Bounds along a uniform stretch of BH₂⁵⁺ (isosceles triangle with apex angle 90°)

Two electrons move in the continuum around fixed nuclei: B and H(2) are each a distance R from H(1), at an angle of 90°. In atomic units Ĥ = h₁ + h₂ + 1/r₁₂ + 9.5355…/R, with h = −∇²/2 − 5/r_B − 1/r_H(1) − 1/r_H(2), and the last term of Ĥ is the Coulomb energy among the centres. The point group is Cs, with B at (0.32, 0, 0)R, H(1) at (−0.57, −0.45, 0)R and H(2) at (−1.02, 0.45, 0)R. Enclose the lowest singlet and triplet at R = 0.6, 1 and 2, and the two-electron levels between those sizes.

Bounds are rounded outwards (lower ones down, upper ones up), with a²L rounded down and the tangents' coefficients up. Gaps come from the printed numbers.

Certified lower bounds on the lowest few levels of h are:

R | 1a′ | 2a′ | 3a′ | 1a″
0.6 | −15.384 | −6.531 | −5.354 | −5.164
1 | −14.216 | −5.673 | −4.738 | −4.614
2 | −13.357 | −4.283 | −3.968 | −3.950

The electrons' repulsion is positive, so filling those levels gives a lower bound, called bare. Bazley's bound restores part of the repulsion, by the Cauchy–Schwarz inequality 1/r₁₂ ≥ (Q r₁₂ Q)⁻¹ on a set Q of orbital pairs. Correlated Gaussians give the upper bound. If that lies below Bazley's bound ρ on the next level of the same symmetry (or a later one, if several are treated together), their residual, weighted by the inverse kinetic energy, gives a third lower bound (Temple and Lehmann). The lowest singlet has no node and so is totally symmetric, while for other spins the lower bounds are taken over every symmetry and Gaussians are tried in the likeliest. The leading configurations' weights are uncertified. These first tables omit the Coulomb energy among the centres, and give in brackets the gap to the upper bound as a share of the trial function's mean electron repulsion W.

R | lowest singlet found | W | bare | Bazley | ρ | best enclosure
0.6 | ¹A′ (1a′)² 99% | 2.812 | −30.768 | −28.005 (7.2%) | −20.456 | [−27.8023578, −27.8023425] (0.00054%)
1 | ¹A′ (1a′)² 98% | 2.808 | −28.432 | −25.668 (7.2%) | −18.74 | [−25.4664878, −25.4664481] (0.0014%)
2 | ¹A′ (1a′)² 98% | 2.814 | −26.714 | −23.940 (7.1%) | −16.675 | [−23.7393433, −23.7393302] (0.00047%)

R | lowest triplet found | W | bare | Bazley | ρ | best enclosure
0.6 | ³A′ 1a′ 2a′ 99% | 1.197 | −21.915 | −20.690 (1.3%) | −19.535 | [−20.67557, −20.67453] (0.087%)
1 | ³A′ 1a′ 2a′ 98% | 0.984 | −19.889 | −18.867 (0.96%) | −17.872 | [−18.858342, −18.857563] (0.079%)
2 | ³A′ 1a′ 2a′ 93%, 1a′ 5a′ 4% | 0.810 | −17.640 | −16.753 (1.1%) | −16.289 | [−16.74609, −16.74411] (0.24%)

R | triplet − singlet with Bazley's bounds | with the best
0.6 | [7.1123425, 7.33047] | [7.1267725, 7.1278278]
1 | [6.5994481, 6.810437] | [6.6081061, 6.6089248]
2 | [6.9863302, 7.19589] | [6.9932402, 6.9952333]

Scaling lengths by R turns R²Ĥ into a kinetic energy plus R times a fixed potential, so for the total energy R²E is concave. At each size a, adding the centres' unrounded energy gives totals L ≤ E ≤ U. Chords of a²L bound R²E from below, and the trial function, of kinetic energy T, gives the tangent a²T + a(U − T)R from above. U is raised by 0.0001, which covers the rounding of T for R ≥ a/2.

a | singlet [L, U] | T | a²L | tangent | halfway to the next size
0.6 | [−11.9099, −11.9096] | 22.0422 | −4.2876 | 7.9352 − 20.3710R | E(0.8) ∈ [−15.8, −13.0]
1 | [−15.9310, −15.9308] | 21.9728 | −15.9310 | 21.9728 − 37.9036R | E(1.5) ∈ [−20.5, −15.5]
2 | [−18.9716, −18.9714] | 22.0271 | −75.8864 | 88.1084 − 81.9970R | —

a | triplet [L, U] | T | a²L | tangent | halfway to the next size
0.6 | [−4.7831, −4.7818] | 17.1012 | −1.7220 | 6.1565 − 13.1298R | E(0.8) ∈ [−8.7, −6.8]
1 | [−9.3229, −9.3219] | 15.3874 | −9.3229 | 15.3874 − 24.7093R | E(1.5) ∈ [−12.8, −9.6]
2 | [−11.9784, −11.9762] | 14.2953 | −47.9136 | 57.1812 − 52.5430R | —